Lower bounds from spin-reflection positivity for an acyclic C₁₄H₁₆ non-Kekulé diradical in the Hubbard model

The molecule is C₁₄H₁₆, with the SMILES [CH2]C(=C)C([CH2])=C(C(=C)C=C)C(=C)C=C. Its 14 carbons, numbered in that order, have one π orbital each, and the 13 bonds are 1–2–3, 4–5, 6–7–8, 9–10, 11–12, 13–14, 2–4, 4–6, 6–11, 7–9 and 11–13. The Hamiltonian is H = −t Σ hᵢⱼ + U Σ nᵢ↑nᵢ↓, where hᵢⱼ = Σσ (c†ᵢσ cⱼσ + h.c.) hops along a bond. Here t = 1 and U = 1, so energies are in units of t.

E(M) is the lowest energy of this finite lattice model with 14 π electrons and Sᶻ = M, that is, with total spin at least M. We certify these energies and the spin gap.

Bounds are rounded outwards (lower ones down, upper ones up), unless marked ≈. Differences and percentages come from the printed numbers, and errors marked < are rounded up.

Atoms 1, 3, 4, 7, 10, 11 and 14 form one sublattice, against seven in the other, and we start from half the difference, M = 0. Exchange particles and holes for the down spins, with a sign on one sublattice. A state becomes a 3432×3432 matrix W, indexed by the occupations a of seven up electrons and b of seven down holes. H acts as L(W) = TW + WT + D∘W, where T is the spinless hopping, ∘ multiplies entries, and D(a, b) = 7 − a·b. The cross term is minus a Gram matrix.

Replacing a Hermitian W by |W| can't raise that term and changes no other, so some lowest state has W₀ ⪰ 0 (Lieb). If W ≻ 0 and L(W) ⪰ eW, then E(0) tr(W₀W) = tr(W₀L(W)) ≥ e tr(W₀W). This matrix form of Barta's bound needs only 3432×3432 factorizations for 11,778,624 amplitudes. The Hückel levels are ±2.315, ±1.780, ±1.618, ±1, ±0.686, ±0.618 and 0 (twice). W = 1 has L(W) = 2T, so the lowest seven give e ≈ 2×(−8.017) = −16.034. The best determinant found gives −12.76432 and a converged Lanczos vector −13.03877. Errors below are measured from the latter, as shares of the correlation energy between the two, 0.27445.

The matrix exp(−βT) is a projected spin-density-wave state, and multiplying its entries by exp(−gD), a Gutzwiller factor, keeps it positive. With tr W² = 1 and δ = 10⁻⁷ added to the diagonal, the largest e and the Rayleigh quotient bracket E(0) (a dash is below −100):

β | g = 0 | g = 0.1 | g = 0.2
0.5 | [−13.86, −9.6] | [−13.98, −9.1] | [−14.1, −8.7]
1 | [−41, −12.10] | [−13.38, −11.9] | [−13.47, −11.7]
3 | [–, −12.77] | [−30, −12.940] | [−21.7, −12.990]

The best lower bound here, at β = 1 and g = 0.1, errs by 124%, and the best upper bound, at β = 3 and g = 0.2, by 18%. The latter state's own lower bound is worse than that of W = 1. Lanczos vectors grown from W = 1 needn't be positive, so δ is tuned for their lower bounds.

steps | least eigenvalue of W | δ | E(0) ≥ | error | E(0) ≤ | error
8 | −0.01 | 0.03 | −13.35 | 113% | −12.479 | 204%
16 | −0.005 | 0.1 | −14.20 | 423% | −13.0351 | 1.3%
32 | −7×10⁻⁶ | 10⁻⁴ | −13.090 | 19% | −13.03877 | <0.004%

After 84 Lanczos steps, W's eigenvalues begin 0.678, 0.678, 0.097, 0.097 and 0.088, and 758 of the 3432 are below 10⁻⁷. With δ = 10⁻⁹ it proves −13.03878 ≤ E(0) ≤ −13.03877, in 280 s. Other sectors go the same way.

M | size of W | free electrons | E(M) ≥ | E(M) ≤ | E(M) − E(M − 1)
0 | 3432 | −16.034 | −13.0388 | −13.0387 | –
1 | 3003 | −16.034 | −13.0279 | −13.0278 | [0.0108, 0.0110]
2 | 2002 | −14.798 | −12.0298 | −12.0297 | [0.9980, 0.9982]
3 | 1001 | −13.426 | −10.9701 | −10.9700 | [1.0596, 1.0598]
4 | 364 | −11.426 | −9.4148 | −9.4147 | [1.5552, 1.5554]
5 | 91 | −8.190 | −6.7457 | −6.7456 | [2.6690, 2.6692]
6 | 14 | −4.630 | −3.8202 | −3.8201 | [2.9254, 2.9256]
7 | 1 | 0.000 | 0.0000 | 0.0000 | [3.8201, 3.8202]

So the ground state is a singlet, and the lowest state of higher spin is 0.0108 to 0.0110 above it, against 0.000 for free electrons.